Entropy of multiple bonds with restricted valence on the square lattice

Each edge of the infinite square lattice has a bond order from 0 to 2, and the four orders at a vertex must sum to 1, 4 or 8. All such assignments have weight 1. Bound κ = lim Z^(1/N), where Z sums these weights on a rectangle of N vertices, with the outgoing edges free. The entropy per vertex is ln κ.

Bounds are rounded outwards (lower ones down, upper ones up), and the gaps between them come from the printed numbers.

Let λₙ and μₙ be the growth factors of Z per row on an open strip and on a cylinder, with rows of n vertices. Building Z column by column instead uses a matrix S that is symmetric, because the weights are mirror symmetric. Rayleigh's principle for S, with half of a strip as trial vector, gives κ^(n−m) ≥ λₙ/λₘ for even m < n, and tr Sⁿ gives κⁿ ≤ μₙ for even n (Calkin–Wilf).

Each growth factor is the top eigenvalue of a transfer matrix T, in which a row stands for the n edges that lead to the next. Rows equivalent under spatial symmetry form one class. Entry (i, j) sums the weights of all rows of class j that can follow one of class i. Rows that are forbidden, or that nothing can follow, are left out.

With no vertices a row is one free edge, so λ₀ = 3.
Strip of 1, on 0, 1, 2: T = [3 3 3; 3 3 2; 3 2 2] has the characteristic factor x³ − 8x² − x + 3, so λ₁ ≈ 8.0778.
Strip of 2, on 00, 01, 02, 11, 12, 22: T = [3 6 6 3 6 3; 3 6 5 3 5 2; 3 5 5 2 4 2; 3 6 4 3 4 2; 3 5 4 2 4 1; 3 4 4 2 2 2] maps (28, 25, 22, 23, 20, 18) to (609, 549, 481, 507, 441, 394), so 609/28 ≤ λ₂ ≤ 441/20. Numerically, λ₂ ≈ 21.925.
Cylinder of 2, joined both ways round, on 00, 01, 02, 11, 12, 22: T = [3 0 0 3 0 3; 0 3 2 0 3 0; 0 2 4 0 1 0; 3 0 0 3 0 2; 0 3 1 0 2 0; 3 0 0 2 0 2] has the characteristic factor x³ − 8x² − x + 3, so μ₂ ≈ 8.0778.
Strip of 3, on 000, 001, 002, 010, 011, 012, 020, 021, 022, 101, 102, 111, 112, 121, 122, 202, 212, 222: T = [3 6 6 3 6 6 3 6 6 3 6 3 6 3 6 3 3 3; 3 6 5 3 6 5 3 6 5 3 5 3 5 3 5 2 2 2; 3 5 5 3 5 5 3 5 5 2 4 2 4 2 4 2 2 2; 3 6 6 3 6 6 2 4 4 3 6 3 6 2 4 3 3 2; 3 6 5 3 6 5 2 4 4 3 5 3 5 2 4 2 2 2; 3 5 5 3 5 5 2 4 3 2 4 2 4 2 3 2 2 1; 3 6 6 2 4 4 2 4 4 3 6 2 4 2 4 3 2 2; 3 6 5 2 4 4 2 4 3 3 5 2 4 2 3 2 2 1; 3 5 5 2 4 3 2 3 4 2 4 2 3 1 3 2 1 2; 3 6 4 3 6 4 3 6 4 3 4 3 4 3 4 2 1 1; 3 5 4 3 5 4 3 5 4 2 4 2 3 2 3 1 2 1; 3 6 4 3 6 4 2 4 4 3 4 3 4 2 4 1 1 2; 3 5 4 3 5 4 2 4 3 2 3 2 3 2 3 2 1 1; 3 6 4 2 4 4 2 4 2 3 4 2 4 2 2 1 2 1; 3 5 4 2 4 3 2 3 3 2 3 2 3 1 3 1 1 1; 3 4 4 3 4 4 3 4 4 2 2 1 4 1 2 1 1 2; 3 4 4 3 4 4 2 4 2 1 4 1 2 2 2 1 2 0; 3 4 4 2 4 2 2 2 4 1 2 2 2 1 2 2 0 2] maps (53, 48, 42, 48, 44, 38, 42, 38, 34, 43, 38, 40, 35, 35, 31, 33, 31, 28) to (3147, 2837, 2485, 2836, 2619, 2278, 2483, 2277, 2033, 2560, 2244, 2402, 2094, 2099, 1858, 1964, 1827, 1651), so 1827/31 ≤ λ₃ ≤ 2402/40. Numerically, λ₃ ≈ 59.484.
Cylinder of 3, on 000, 001, 002, 011, 012, 022, 111, 112, 122, 222: T = [1 3 3 3 6 3 1 3 3 1; 1 3 2 3 6 3 1 2 3 0; 1 2 4 3 4 1 0 4 0 2; 1 3 3 3 4 2 1 3 1 1; 1 3 2 2 5 1 1 1 3 0; 1 3 1 2 2 5 1 1 1 0; 1 3 0 3 6 3 1 0 3 0; 1 2 4 3 2 1 0 4 0 1; 1 3 0 1 6 1 1 0 2 0; 1 0 6 3 0 0 0 3 0 2] maps (40, 36, 32, 34, 29, 26, 30, 28, 23, 23) to (804, 721, 642, 674, 578, 517, 601, 561, 458, 464), so 674/34 ≤ μ₃ ≤ 464/23. Numerically, μ₃ ≈ 19.973.

Each eigenvalue lies between a Rayleigh quotient and the largest ratio (Tv)ᵢ/vᵢ of a positive vector (Collatz–Wielandt), and what follows uses those enclosures unrounded, or the exact values. The table takes the best m, and gives the least gap so far in ln κ over the entropy, Δ ≈ 0.998 per vertex.
n | m | κ ≥ | κ ≤ | gap/Δ | time
1 | 0 | 2.6926 | – | – | <0.01 s
2 | 0 | 2.7033 | 2.8422 | 5.0% | <0.01 s
3 | 2 | 2.7130 | – | 4.7% | <0.01 s
4 | 2 | 2.71308 | 2.71323 | 0.0055% | <0.01 s
5 | 4 | 2.71312 | – | 0.0041% | <0.01 s
6 | 4 | 2.71312147 | 2.71312186 | 1.4×10⁻⁵% | 0.01 s
7 | 6 | 2.71312162 | – | 8.9×10⁻⁶% | 0.01 s
8 | 6 | 2.7131216260 | 2.7131216274 | 5.2×10⁻⁸% | 0.1 s

Parity matters here: λ₂/λ₁ = 2.7142 exceeds κ. The trial vector may also weight the states 0, 1, 2 along each side of the strip: (10, 9, 8) lifts √(λ₂/λ₀) from 2.70339 to 2.71294, and (10, 9, 8) lifts √(λ₄/λ₂) from 2.71308399 to 2.71312118.

Altogether 0.99809986348 ≤ ln κ ≤ 0.99809986401. With activities exp(∓0.00005/2) for state 2, μ₈ gives κ ≤ 2.7130860469 and κ ≤ 2.7131572089. By convexity, with κ ≥ 2.7131216260, its share ρ of the edges obeys 0.262275 ≤ ρ ≤ 0.262301.